Weighted cluster bounds for the Hubbard model on the square lattice of columnar dimers at n = 1

Spin-½ electrons move on an infinite two-dimensional lattice with sites A and B in each cell. Each cell's bonds, with the far end's cell offset in brackets, are of three types:
  α (dimers): A–B, with t = 1
  β (between dimers): B–A(1,0), with t = 0.3
  γ (between dimers): A–A(0,1), B–B(0,1), with t = 0.3
Each site has four bonds.

  H = −Σ_bonds t T_ij + Σ_sites (U/2) q_i²,

with T_ij = Σ_σ (c†_iσ c_jσ + h.c.) and q_i = n_i − 1. Here U = 6. There is n = 1 electron per site, and e is the ground-state energy per site. How well do clusters of 2 to 8 sites, and stars, bound e from below?

Bounds are rounded outwards (lower ones down, upper ones up), and levels are rounded down unless marked “about”. Unless stated otherwise, gaps and percentages come from the printed numbers.

Single bonds. Sharing each site's terms equally among its bonds writes H as a sum of two-site operators h.
  α, 1 per cell: h = −T_12 + 0.75(q_1² + q_2²). With N = 0 to 4 electrons the lowest levels are 1.5, −0.25, 0.75 − 0.25√73 ≥ −1.3861, −0.25 and 1.5.
  β, 1 per cell: h = −0.3 T_12 + 0.75(q_1² + q_2²). The levels are 1.5, 0.45, 0.75 − 0.15√41 ≥ −0.2105, 0.45 and 1.5.
  γ, 2 per cell: the same h as β.
The minima add, so e ≥ [−1.3861 − 0.2105 + 2 × (−0.2105)]/2 = −1.0088.

Stars. Give each site its own terms and half of each of its bonds. Its neighbours then enter through a single orbital 2, with hopping ½√(Σt²).
  Σt² = 1² + 3 × 0.3², so h = −√0.3175 T_12 + 3 q_1², with lowest levels 3, 1.5 − 0.05√1027 ≥ −0.1024, 1.5 − 0.4√22 ≥ −0.3762, 1.5 − 0.05√1027 ≥ −0.1024 and 3 for N = 0 to 4.
So e ≥ 2 × (−0.3762)/2 = −0.3762.

Upper bounds come from trial states. Uncorrelated sites, filled at random so as to minimize just the on-site terms, have energy 0. A Hartree–Fock state in a doubled cell (local spins up to 0.47, hardly any net spin) gives e ≤ −0.2072. Separate strips holding 5/6 of the bonds, in matrix-product states of bond dimension 120, give e ≤ −0.3168. A gap is the distance from a lower bound to −0.3168, relative to the energy 0.3168 gained over the uncorrelated sites.

Anderson's clusters. Averaging a ground state over the lattice's symmetries keeps its energy and gives equivalent terms equal means. All sites are equivalent. So if a cluster operator h has the same total coefficient, for each type of term, as one cell of H, then 2e = ⟨h⟩, which is at least the lowest level λ of h over all sectors of particle number and Sᶻ. Particle–hole symmetry makes a chemical potential unnecessary. A cluster's means refer to the lowest state of h, or to a mixture if there are several. Several clusters (I, II, …) may share h, and then their λ add. In equal sharing, each of them counts once for every symmetric copy that it has per cell. The table gives the lower bound on e when each total is shared equally, and when the shares are optimized. Sites are named by position, so B10 is site B of cell (1,0).
row | sites | shape | bonds | largest sector | equal weights | optimized | gap | seconds
(a) | A00 B00 A01; A00 B00 A10 | path; path | 1α 1γ; 1α 1β | 9 | −0.5694 | −0.4873 | 54% | <0.1
(b) | A00 B00 B01 A10 | star | 1α 1β 1γ | 36 | −0.5872 | −0.3940 | 24% | <0.1
(c) | A00 B00 A01 B01 A10 | 4-ring, one dangling site | 2α 1β 2γ | 100 | −0.4104 | −0.3478 | 9.8% | 0.1
(d) | B00 A01 B01 B02 A11 | star | 1α 1β 2γ | 100 | −0.6221 | −0.3523 | 11% | <0.1
(e) | A00 B00 A01 B01 A10 B10 | 4-ring, two dangling sites | 3α 1β 2γ | 400 | −0.3822 | −0.3475 | 9.7% | 0.4
(f) | A00 B00 A01 B01 B02 A11 | 4-ring, two dangling sites | 2α 1β 3γ | 400 | −0.4639 | −0.3385 | 6.8% | 0.5
(g) | A00 B00 A01 B01 A02 B02 A11 | two 4-rings, one dangling site | 3α 1β 4γ | 1225 | −0.4055 | −0.3330 | 5.1% | 0.8
(h) | A00 B00 A01 B01 A10 B10 A11 B11 | three 4-rings | 4α 2β 4γ | 4900 | −0.3433 | −0.3390 | 7.0% | 2
(i) | B01 A10 B10 A11 B11 A12 B12 A21 | two 4-rings, two dangling sites | 3α 2β 4γ | 4900 | −0.4175 | −0.3279 | 3.5% | 3
With equal weights (b), (d), (f), (g) and (i) each lose to some smaller cluster. Optimized, (f) with 6 sites beats every equal-weight row. At equal size, optimized (i) beats (h) despite having fewer bonds.

Number the sites as listed, from 1. Row (a) has bonds α 12, γ 13 in I and α 12, β 23 in II. Its optimized weights round to
  h on I = −0.67 T_12 − 0.6 T_13 + 3.38 q_1² + 0.54 q_2² + 0.08 q_3².
  h on II = −0.33 T_12 − 0.3 T_23 + 0.27 q_1² + 1.69 q_2² + 0.04 q_3².
With 0, 1, 2, … electrons the lowest levels are about 4.00, 0.37, −0.53, −0.653, −0.53, 0.37, 4.00 on I; 2.00, 0.19, −0.26, −0.322, −0.26, 0.19, 2.00 on II. The proved minima give e ≥ [−0.6529 − 0.3217]/2 = −0.4873.

Row (e) has bonds α 12 34 56, β 25, γ 13 24. Its optimized weights round to
  h = −0.829 T_12 − 0.146 T_34 − 0.025 T_56 − 0.3 T_25 − 0.249 T_13 − 0.351 T_24 + 1.499 q_1² + 3.643 q_2² + 0.471 q_3² + 0.229 q_4² + 0.169 q_5² − 0.011 q_6².
The levels are about 6.00, 2.02, 0.24, −0.27, −0.52, −0.696, −0.695, −0.696, −0.52, −0.27, 0.24, 2.02, 6.00. The proved minimum gives e ≥ −0.6956/2 = −0.3478. A separate certificate, not shown, has less rounded coefficients, and its own minimum over all particle numbers gives −0.3475.

Row (f) has bonds α 12 34, β 46, γ 13 24 45. Its optimized weights round to
  h = −0.09 T_12 − 0.91 T_34 − 0.3 T_46 − 0.17 T_13 − 0.26 T_24 − 0.17 T_45 + 0.34 q_1² + 0.13 q_2² + 1.49 q_3² + 4.04 q_4².
The levels are about 6.00, 1.63, −0.16, −0.52, −0.669, −0.677, −0.677, −0.677, −0.669, −0.52, −0.16, 1.63, 6.00. The proved minimum gives e ≥ −0.6770/2 = −0.3385.

Row (i) has bonds α 23 45 67, β 14 58, γ 24 35 46 57. In its certificate, h is the sum over rows of the coefficient times the average of the operators.
operators | equal share | mean at equal shares (uncertified) | optimized coefficient, rounded
T_ij on α bonds, total −1:
  T_23, T_67 | 2/3 | 1.29 | −0.09
  T_45 | 1/3 | 1.14 | −0.91
q_i², total 6:
  q_1², q_8² | 1/4 | 0.02 | 0.04
  q_2², q_3², q_6², q_7² | 1/2 | 0.13 | 0.45
  q_4², q_5² | 1/4 | 0.13 | 5.51
The terms that leave no choice add −0.3(T_14 + T_58)/2 − 0.6(T_24 + T_35 + T_46 + T_57)/4.
The levels are about 6.00, 2.32, −0.11, −0.27, −0.41, −0.51, −0.610, −0.637, −0.656, −0.637, −0.610, −0.51, −0.41, −0.27, −0.11, 2.32, 6.00. The proved minimum gives e ≥ −0.6558/2 = −0.3279. Equal weights let ⟨T_23⟩ exceed ⟨T_45⟩ by 0.15, and the optimum brings both to about 1.09.

Reweighting (i) gains 0.0896, or 89% of its gap at equal weights. By the unrounded bounds of separate runs, reweighting only q_i² gives 59% of that gain and only T_ij gives 1%.

The gap 0.0111 of (i) splits among the terms of H by the difference of their uncertified means:
term | coefficient per site | mean in the bound | in the best trial state | part of the gap
T_ij on α bonds | −0.5 | 1.08868 | 1.09484 | −0.0031
T_ij on β bonds | −0.15 | 0.20883 | 0.10684 | 0.0153
T_ij on γ bonds | −0.3 | 0.09618 | 0.04467 | 0.0155
q_i² | 3 | 0.09221 | 0.08668 | −0.0166

Result: −0.3279 ≤ e ≤ −0.3168, a gap of 3.5%. The lower bound comes from row (i), as worked above. The best mean-field energy found, −0.2072, is too high by 0.1096 to 0.1207.